Electrons at fillings 2/9, 3/8 and 4/5 of the n = 3 Landau level, between two metal gates

Spin-polarized electrons on the infinite plane are confined to the n = 3 Landau level, with ν particles per flux quantum. Lengths are in magnetic lengths ℓ, and energies in e²/ℓ. Metal planes lie at distance 0.5 on both sides. The pair potential is v(r) = Σⱼ (−1)ʲ/√(r² + j²), summed over all integers j, with transform v̂(k) = 2π tanh(0.5k)/k. The level's form factor is F = 1 − (3/2)x + (3/8)x² − (1/48)x³, with x = k². We bound ε, the least interaction energy per particle less the uniform mean field, in this projected model.

Bounds are rounded outwards: lower ones and their terms down, and upper ones (the trial states' energies) up. Gaps and percentages come from the printed numbers.

The guiding centres Rⱼ have a structure factor s = ⟨|Σⱼ exp(ik·Rⱼ)|²⟩/N ≥ 0, averaged over angles and without the mean density's peak. Write x = k² and [f] = ∫s f exp(−x/2) dx. A particle has on average aₘ = 2ν − 2(−1)ᵐ + [Lₘ] ≥ 0 partners of relative angular momentum m, with Laguerre's Lₘ(x). The statistics make aₘ = 0 for even m. Pairs of holes can't be negative in number either, so aₘ ≥ 8 − 4/ν for odd m. With U = (1 − (3/2)x + (3/8)x² − (1/48)x³)² v̂/(4π), ε = ε₀ + [U]/2, where ε₀ = −½∫U exp(−x/2) dx = −0.147417, rounded down. Since s ≥ 0, any W ≤ U has [W] ≤ [U]. A certificate is a W whose moment the constraints bound from below. Interval arithmetic proves each inequality for all x > 0.

Those are the pair constraints. For three-fermion operators O, ⟨O†O + OO†⟩ ≥ 0 gives matrix conditions on the same unknowns. T2 is for a pair with odd m and a hole with angular momentum j about it, up to some m + j. Its diagonal is aₘ/4 + [ψ] ≥ 1, where ψ = 2(i!/(i + l)!) xˡ Lᵢ⁽ˡ⁾(x)² exp(−x/2), i = min(m, j) and l = |m − j|. T1 is for three particles, up to some total angular momentum, and starts with 3a₁ + a₃ ≥ 16 − 16/(3ν).

ν = 2/9.
W = 0.0547L₀ + 0.028L₂ + 0.0043L₃ + 0.0274L₄ + 0.0107L₅ + 0.0426L₆ + 0.0071L₇ = 0.1748 − 0.5373x + 1.1004x²/2 − 1.3214x³/6 + 0.9684x⁴/24 − 0.4154x⁵/120 + 0.0923x⁶/720 − 0.0071x⁷/5040 ≤ U

x | 0.5 | 0.9 | 2 | 4.2 | 7 | 10 | 15
U | 0.02794 | 0.00088 | 0.09567 | 0.00983 | 0.4902 | 1.033 | 6.850
W | 0.01859 | 0.00084 | 0.08198 | 0.00981 | 0.4554 | 1.029 | 6.159

So [W] = 0.2612 − 0.3496ν + 0.0043a₃ + 0.0107a₅ + 0.0071a₇, and ε ≥ −0.14742 + 0.09175 = −0.05567.

ν = 3/8. Use T2 for m = 5 and j = 4, with ψ = (2/5)x(5 − 10x + 5x² − (5/6)x³ + (1/24)x⁴)² exp(−x/2). The optimum with pair constraints alone violates it, with a₅/4 + [ψ] = 0.596.
W = 0.0426L₀ + 0.0263L₂ + 0.0212L₄ + 0.005675L₅ + 0.0387L₆ + 0.0045L₇ + 0.0043ψ = 0.138975 − 0.429475x + 0.88525x²/2 − 1.07305x³/6 + 0.787575x⁴/24 − 0.332375x⁵/120 + 0.0702x⁶/720 − 0.0045x⁷/5040 + 0.0043ψ ≤ U

x | 0.5 | 0.9 | 2 | 4.8 | 7 | 10.1 | 15
U | 0.02794 | 0.00088 | 0.09567 | 0.00337 | 0.4902 | 1.008 | 6.850
W | 0.01539 | 0.00082 | 0.06360 | 0.00303 | 0.4647 | 1.004 | 6.804

So [W] = 0.24155 − 0.27795ν + 0.0046a₅ + 0.0045a₇ + 0.0043(a₅/4 + [ψ] − 1), and ε ≥ −0.14742 + 0.06865 = −0.07877.

ν = 4/5.
W = 0.0554L₀ + 0.028L₂ + 0.0045L₃ + 0.0277L₄ + 0.0111L₅ + 0.0429L₆ + 0.0074L₇ = 0.177 − 0.545x + 1.1176x²/2 − 1.3433x³/6 + 0.9857x⁴/24 − 0.4239x⁵/120 + 0.0947x⁶/720 − 0.0074x⁷/5040 ≤ U

x | 0.5 | 0.9 | 2 | 4.1 | 7 | 9.9 | 15
U | 0.02794 | 0.00088 | 0.09567 | 0.01507 | 0.4902 | 1.054 | 6.850
W | 0.01867 | 0.00085 | 0.08346 | 0.01486 | 0.4565 | 1.049 | 6.163

So [W] = 0.0478 + 0.0045(a₃ − 3) + 0.0111(a₅ − 3) + 0.0074(a₇ − 3), and ε ≥ −0.147417 + 0.023900 = −0.123517.

Upper bounds come from Hartree–Fock states. Uniform occupation gives νε₀, and each density wave adds its direct energy less its exchange. Laughlin's 1/p state has aₘ = 0 for m < p, so its energy is at most the largest that the constraints then allow. Three crystals that converged poorly are left out.

State | ν = 2/9 | ν = 3/8 | ν = 4/5
uniform occupation | −0.0327 | −0.0552 | −0.11793
stripes | −0.0429 (period 6.8) | −0.0669 (period 7.2) | −0.12035 (period 6.7)
triangular crystal of 2-particle bubbles | −0.0467 | −0.0594 | −0.12140 (of holes)
triangular crystal of 3-particle bubbles | −0.0450 | −0.0666 | −0.12055 (of holes)
triangular crystal of 4-particle bubbles | −0.0392 | −0.0675 | −0.11901 (of holes)
Laughlin fluid | −0.0112 (1/3 with quasiholes) | – | –
triangular crystal of 5-particle bubbles | – | −0.0654 | –
domains of Laughlin's 1/3 and 2/3 | – | −0.0430 | –

Optimized lower bounds follow, first from the pair constraints up to a given m, and last with one group of them left out.

Constraints | ν = 2/9 | ν = 3/8 | ν = 4/5 | Time
s ≥ 0 alone | −0.1475 | −0.1475 | −0.14742 | –
m ≤ 1 | −0.1475 | −0.1475 | −0.14742 | 0.05 s
m ≤ 3 | −0.1475 | −0.1475 | −0.14742 | 0.06 s
m ≤ 5 | −0.1475 | −0.1475 | −0.14742 | 0.07 s
m ≤ 7 | −0.0555 | −0.0794 | −0.12345 | 0.1 s
m ≤ 11 | −0.0519 | −0.0789 | −0.12243 | 0.1 s
m ≤ 15 | −0.0518 | −0.0788 | −0.12241 | 0.2 s
m ≤ 19 | −0.0518 | −0.0788 | −0.12240 | 0.3 s
pairs and T1 to 15 | −0.0518 | −0.0771 | −0.12240 | 0.3 s
pairs and T2 to 4 | −0.0518 | −0.0786 | −0.12240 | 0.2 s
pairs and T2 to 10 | −0.0513 | −0.0748 | −0.12235 | 0.7 s
pairs and T1 to 15 and T2 to 16 | −0.0510 | −0.0744 | −0.12226 | 1.6 s
m ≤ 19 without the statistics' zeros | −0.0518 | −0.0788 | −0.12240 | –
m ≤ 19 without aₘ ≥ 0 | −0.0675 | −0.0832 | −0.12240 | –
m ≤ 19 without hole pairs | – | – | −0.12687 | –

With gaps relative to the best trial state's gain over uniform occupation:
At ν = 2/9, −0.0510 ≤ ε ≤ −0.0467 (31%); T1 and T2 close 16% of the gap that pairs leave.
At ν = 3/8, −0.0744 ≤ ε ≤ −0.0675 (56%); T1 and T2 close 39% of the gap that pairs leave.
At ν = 4/5, −0.12226 ≤ ε ≤ −0.12140 (25%); T1 and T2 close 14% of the gap that pairs leave.

The first amplitudes at the relaxations' optima are uncertified, and 0 means under 0.0005.

m | 1 | 3 | 5 | 7
pseudopotential Vₘ | 0.00919 | 0.0118 | 0.0172 | 0.0116
ν = 2/9: aₘ with pair constraints | 0.68 | 0 | 0 | 0
with T1 and T2 | 0.76 | 0 | 0 | 0
in the best trial state | 1.00 | 0.02 | 0.12 | 0.41
ν = 3/8: aₘ with pair constraints | 1.98 | 0.41 | 0 | 0
with T1 and T2 | 1.59 | 1.12 | 0.30 | 0.04
in the best trial state | 1.82 | 0.97 | 0.72 | 0.84
ν = 4/5: aₘ with pair constraints | 3.11 | 3.00 | 3.00 | 3.00
with T1 and T2 | 3.13 | 3.00 | 3.00 | 3.00
in the best trial state | 3.25 | 3.00 | 3.01 | 3.05